A lower bound from overlapping impurity models for a nine-site piece of the square lattice in the Hubbard model

The sites, with one orbital each, lie on a square grid:

 1   2
 3   4   5   6
     7   8   9

The 11 nearest-neighbour bonds are 1–2, 3–4–5–6, 7–8–9, 1–3, 2–4, 4–7, 5–8 and 6–9. The Hamiltonian is H = −t Σ hᵢⱼ + U Σ nᵢ↑nᵢ↓, where hᵢⱼ = Σσ (c†ᵢσ cⱼσ + h.c.) hops along a bond. Here t = 1 and U = 1, so energies are in units of t.

We bound E₀, the lowest energy of this finite lattice model with eight electrons, by writing H as small impurity models plus free electrons.

Bounds are rounded outwards (lower ones down, upper ones up, after a tiny safety margin that can shift even round values). Gaps and their percentages come from the printed numbers.

The one-electron levels are ±2.627, ±1.818, ±0.813, ±0.364 and 0, so eight free electrons close a shell below a gap of 0.364. The best determinant found gives −9.376 and a Lanczos vector of spin 0 over 15,876 determinants gives E₀ ≤ −9.536. The difference, 0.160, serves as the correlation energy.

Let P be the spin-summed density matrix of free electrons at a temperature τ. For τ = 0.1, the best of seven tried for single sites, the chemical potential is −0.18 and the occupations, each rounded from its full value, are over 1.99 (×3), 1.72, 0.28, 0.01 and under 0.01 (×3). In P, site i is tied to just one other orbital, its bath fᵢ ∝ Σ Pᵢⱼcⱼ over j ≠ i. Since n↑n↓ = 0.5(n − 1)² + 0.5(n − 1), we take from H, for each site, the two-orbital piece 0.5(nᵢ − 1)² − vΣσ(c†ᵢσfᵢσ + h.c.) + a(nᵢ − 1) + b(Σσ f†ᵢσfᵢσ − 1), with fᵢ normalized. What remains has no interaction, and the lowest energies of all the parts add up to a lower bound, although the fᵢ overlap. A piece's lowest energy is taken over all electron numbers. Below, fᵢ is row i of 100P, rounded and without its smallest entries, for the first of the equivalent sites; v, a and b are tuned; and the slack is the piece's mean in the symmetry-averaged trial state less its bound.

sites | fᵢ ∝ | v | a | b | energy ≥ | slack
1 | 60c₂ + 60c₃ − 30c₅ + 30c₉ − 18c₇ − 4c₈ + 3c₄ + 3c₆ | 0.21 | 0.28 | 0.15 | −0.2449 | 0.045
2, 3 | 60c₁ + 36c₃ + 36c₄ − 9c₈ | 0.2 | 0.2 | −0.26 | −0.3001 | 0.038
4 | 57c₅ + 45c₇ − 39c₉ + 36c₂ + 36c₃ + 4c₈ + 3c₁ | 0.24 | 0.19 | 0.15 | −0.2918 | 0.045
5 | 66c₆ + 57c₄ − 30c₁ + 11c₈ + 6c₉ + 4c₇ | 0.13 | 0.18 | 0.07 | −0.1138 | 0.071
6 | 66c₅ + 54c₉ − 48c₇ + 3c₁ + 3c₈ | 0.26 | 0.25 | 0.21 | −0.3276 | 0.031
7 | 70c₈ − 48c₆ + 45c₄ − 18c₁ + 4c₅ − 3c₉ | 0.28 | 0.15 | 0.13 | −0.3635 | 0.026
8 | 70c₇ + 61c₉ + 11c₅ − 9c₂ − 9c₃ − 4c₁ + 4c₄ + 3c₆ | 0.16 | 0.17 | 0.11 | −0.1621 | 0.064
9 | 61c₈ + 54c₆ − 39c₄ + 30c₁ + 6c₅ − 3c₇ | 0.19 | 0.21 | 0.14 | −0.2120 | 0.052

The 9 pieces add up to at least −2.3159. H's one-body matrix less theirs has eigenvalues e = −2.428, −1.379, −0.602, −0.332, −0.328, −0.325, −0.020, 1.175 and 1.968, and the remainder is Σ e(n − 1) over those orbitals, plus (U/2)(8 − 9) = −0.5. With 8 electrons Σ e(n − 1) is at least −7.212, so E₀ ≥ −0.5 − 7.212 − 2.3159 = −10.0279. The 9 pieces' slacks add up to 0.410, which is 83% of the 0.4919 between this and the upper bound. The pieces take so much hopping that the gap at the Fermi level shrinks from 0.364 to almost nothing in the remainder.

With P unrounded, τ sets how far the baths reach. A piece can also be a bond with its baths (orthogonalized to it and each other), any one-body terms and tuned shares of U. Each bound is found and verified in about 0.2 s for sites and 1.0 s for bonds, and gaps are shares of the correlation energy.

τ | neighbours' share of Σ Pᵢⱼ², i ≠ j | E₀ ≥ from 9 sites | gap | E₀ ≥ from 11 bonds | gap
0.1 | 81% | −10.010 | 296% | −9.688 | 95%
0.2 | 85% | −10.073 | 336% | −9.739 | 127%
0.3 | 88% | −10.119 | 364% | −9.742 | 129%
0.5 | 94% | −10.242 | 441% | −9.741 | 128%
0.7 | 96% | −10.319 | 489% | −9.750 | 134%
1 | 98% | −10.387 | 532% | −9.770 | 146%
2 | 99.7% | −10.462 | 579% | −9.802 | 166%

Without baths, the bounds and gaps are −11.245 (1068%) for sites, −10.732 (748%) for bonds, −10.293 (473%) for triples and −9.897 (226%) for connected sets of four. At best, −9.688 ≤ E₀ ≤ −9.536. At other U, the best of those temperatures give:

U | best determinant | E₀ ≤ | τ | E₀ ≥ from sites | gap | τ | E₀ ≥ from bonds | gap
0.5 | −10.3090 | −10.3488 | 0.1 | −10.5015 | 384% | 0.1 | −10.3991 | 126%
2 | −7.725 | −8.180 | 0.3 | −9.466 | 283% | 0.7 | −8.706 | 116%
4 | −5.552 | −6.477 | 0.7 | −8.654 | 235% | 1 | −7.350 | 94%
8 | −3.739 | −4.808 | 2 | −7.604 | 262% | 2 | −6.097 | 121%